A spin-6 Bose gas with collision energies 0, 1, 3, 0, 3, 2, 6: bounds for all particle numbers

N bosons of spin f = 6 share one spatial mode, so each has 13 states. With n_F the number of pairs of total spin F = 0, 2, 4, 6, 8, 10, 12,
H = n₂ + 3 n₄ + 3 n₈ + 2 n₁₀ + 6 n₁₂.
Bound the ground-state energy E_N for every N, and the energy per pair e = lim 2E_N/N².

Bounds are rounded outwards (lower ones down, upper ones up). Pair fractions are rounded to sum to 1.

The energy per pair is linear in the fractions x_F of pairs with each F, and any condensate bounds it from above. In one Zeeman state the x_F are squared Clebsch–Gordan coefficients, and the energies are about 6 for |6⟩, 4.087 for |5⟩, 3.978 for |4⟩, 3.099 for |3⟩, 3.396 for |2⟩, 3.144 for |1⟩ and 3.018 for |0⟩. The lowest has x = (1/13, 14/143, 252/2431, 400/3553, 350/2717, 15876/96577, 30492/96577). Among all superpositions of two Zeeman states, the following have the two lowest interior minima. The state √p |3⟩ + √(1 − p) |−3⟩ has at most 3.0988 p² + 3.0988 (1 − p)² + 2.7896 p(1 − p), which is at most 2.247 at p = 1/2. The state √p |5⟩ + √(1 − p) |0⟩ has at most (94/23) p² + 3.0185 (1 − p)² + 2.8098 p(1 − p), which is at most 2.413 at p = 0.376. Varying all 13 amplitudes gives e ≤ 1.787, with x ≈ (0.0769, 0, 0, 0.3746, 0, 0.3760, 0.1725).

For k = 1, …, 12, the rank-k multipole's square, N + 2 Σ R_k(F) n_F with the 6j symbol R_k(F) = 13{6 6 F; 6 6 k}, isn't negative. So G_k = Σ R_k(F) x_F ≥ −1/(N − 1), which tends to 0. Minimizing over the x_F under such conditions bounds e from below. Start from e ≥ 0 at x₀ = 1, and each time impose the violated one that gains most. Only the closest runners-up are named, and bounds come from the unrounded minima.
1. G₁ = (−42 x₀ − 39 x₂ − 32 x₄ − 21 x₆ − 6 x₈ + 13 x₁₀ + 36 x₁₂)/42 is −1 there. Imposing G₁ ≥ 0 gives e ≥ 1.235, at x₆ = 13/34 and x₁₀ = 21/34. In its place, G₅ (which was −1.0) would give 0.680, G₇ (which was −1.0) would give 0.181 and G₃ (which was −1.0) would give no gain.
2. G₂ = (770 x₀ + 609 x₂ + 280 x₄ − 105 x₆ − 370 x₈ − 275 x₁₀ + 484 x₁₂)/770 is −3/11 there. Imposing G₂ ≥ 0 gives e ≥ 1.601, at x₀ = 16/65, x₁₀ = 84/115 and x₁₂ = 7/299. In its place, G₃ (which was −0.091) would give 1.404, G₄ (which was −0.12) would give 1.342 and G₈ (which was −0.050) would give 1.273.
3. G₃ = (−308 x₀ − 184 x₂ + 19 x₄ + 140 x₆ + 58 x₈ − 132 x₁₀ + 121 x₁₂)/308 is −0.55 there. Imposing G₃ ≥ 0 gives e ≥ 1.786, at x₀ ≈ 0.077, x₆ ≈ 0.375, x₁₀ ≈ 0.376 and x₁₂ ≈ 0.172. In its place, G₁₁ (which was −0.25) would give 1.786.
All 12 now hold. As Σ x_F = 1,
x₂ + 3 x₄ + 3 x₈ + 2 x₁₀ + 6 x₁₂ = 172578/96577 + (324471/96577) G₁ + (184485/96577) G₂ + (32592/96577) G₃ + (83645/81719) x₂ + (17369/5681) x₄ + (142431/55913) x₈,
so for every N, (172578/96577) N(N − 1) − (541548/96577) N ≤ 2E_N ≤ 1.787 N(N − 1).

Before rounding, the two sides agree within 10⁻⁵, so no condensate beats the best one found by more than that, while the mean over all pair states is 275/91. Unrounded, the best condensate has, for k ≤ 8, G₁ ≈ 0, G₂ ≈ 0, G₃ ≈ 0, G₄ ≈ 0, G₅ ≈ 0, G₆ ≈ 0.37, G₇ ≈ 0, G₈ ≈ 0.

At finite N, the bounds on E_N are:
N | ≥ (same certificate) | ≥ (linear program at this N) | ≤ (diagonalization) | ≤ (condensate)
4 | −0.5 | 2.4 | 4.2 | 10.8
5 | 3.8 | 6.1 | 9.6 | 17.9
6 | 9.9 | 11.4 | 16.5 | 26.9
8 | 27.6 | 27.8 | 36.2 | 50.1
9 | 39.0 | 39.0 | 48.7 | 64.4